Local energies of the spin-(½, 1) XXZ ladder with unequal legs

Each cell n ∈ ℤ has spins aₙ and bₙ of lengths ½ and 1 (ħ = 1), and

H = Σₙ [aˣₙaˣₙ₊₁ + aʸₙaʸₙ₊₁ − 0.5 aᶻₙaᶻₙ₊₁ + 1.5 (bˣₙbˣₙ₊₁ + bʸₙbʸₙ₊₁) − 0.75 bᶻₙbᶻₙ₊₁ + 0.5 (aˣₙbˣₙ + aʸₙbʸₙ) − 0.25 aᶻₙbᶻₙ].

Bound the ground-state energy per cell, e, by Barta's inequality with Jastrow functions.

Bounds are rounded outwards (lower ones down, upper ones and ⟨H⟩ up). Gaps come from the printed bounds.

Turning a₁, b₂, a₃, b₄, … by π about z leaves no positive off-diagonal element. The ground state is then nonnegative, so for any ψ > 0, e is an average of the local energy Hψ/ψ per cell over configurations, and at least its minimum. For spins of length s and z component m, put ψ = φ Π √binomial(2s, s + m). A step from m to m ± 1 then contributes s ∓ m in place of a square root. A pattern lists the sites in the order a₁, b₁, a₂, … and repeats. In patterns, +, 0 and − are m = 1, 0 and −1.

For φ = 1 the local energy is −1 on ↑+, −1.875 on ↑0, −1.25 on ↑−, −1.8125 on ↑+↑0, −2.625 on ↑+↑−, −2.75 on ↑+↓− and −3 on ↑−↓+, and a search of all patterns finds nothing lower than −3.

For φ = Πₙ u^((bᶻₙ)²), lowering aᶻₙ and raising aᶻₙ₊₁ multiplies φ by 1; lowering bᶻₙ and raising bᶻₙ₊₁, by u^(−2bᶻₙ + 2bᶻₙ₊₁ + 2); lowering aᶻₙ and raising bᶻₙ, by u^(2bᶻₙ + 1) (with the values before the move).

pattern | local energy | at u = 11/10
↑+ | −1 | −1.0000
↑0 | −0.125 − 0.25u − 1.5u² | −2.2150
↑− | −0.75 − 0.5u⁻¹ | −1.2045
↑+↑0 | −1.6875 − 0.125u | −1.8250
↑+↓− | 0.25 − 3u⁻² | −2.2293
↑0↓0 | −0.375 − 0.25u − 1.5u² | −2.4650
↑−↓+ | 0.5 − 3u⁻² − 0.5u⁻¹ | −2.4339

Each piece of the local energy depends on at most three consecutive spins, so a configuration is a path through overlapping words, and the lowest is a cycle. The table shows a few, including the lowest from a search of them all, the pattern ↑0↓0, so e ≥ −2.465.

A matrix-product state of bond dimension 32 gives e ≤ −2.068. Each row below optimizes one factor for every product of z components of its type and of even degree. Distances count places in the order above. The factors printed above were simplified, so a row of the same type can do better. A gap is the distance to −2.068 as a fraction of |e| ≈ 2.068.

products | factors | e ≥ | gap | some lowest patterns | ⟨H⟩ in ψ | time
one site | 1 | −2.453 | 19% | ↑0↓0, ↑−↓+ | −1.986 | 0.01 s
pairs, distance ≤ 1 | 3 | −2.387 | 15% | ↑+↓−, ↑0↓0, ↑−↓+ | −1.978 | 0.02 s
pairs, distance ≤ 2 | 5 | −2.185 | 5.7% | ↑0↑0↓0↓0, ↑0↓+↓0↑−, ↑−↑−↓+↓+ | −2.027 | 0.04 s
pairs, distance ≤ 3 | 7 | −2.183 | 5.6% | ↑0↑0↓0↓0, ↑0↓+↓0↑−, ↑+↓−↑0↓+↑−↓0 | −2.025 | 0.1 s
pairs, distance ≤ 4 | 9 | −2.138 | 3.4% | ↑+↓−, ↑0↓0, ↑−↓+ | −2.042 | 0.6 s
degree ≤ 4, distance ≤ 2 | 9 | −2.185 | 5.7% | ↑0↓0, ↑+↑−↓−↓+, ↑0↑0↓0↓0 | −2.028 | 0.06 s
degree ≤ 4, distance ≤ 3 | 19 | −2.181 | 5.5% | ↑0↓0, ↑0↑0↓0↓0, ↑0↑−↓0↓+ | −2.025 | 0.4 s

So local energies and that state give −2.138 ≤ e ≤ −2.068. The lower bound comes from the optimized factors of the row “pairs, distance ≤ 4”, by a separate certificate that is not printed. For comparison, locally translation-invariant density matrices on seven spins give e ≥ −2.115 (2 s), a gap of 0.047, which is 1.5 times narrower than the 0.070 of local energies. Altogether, with those density matrices, −2.115 ≤ e ≤ −2.068.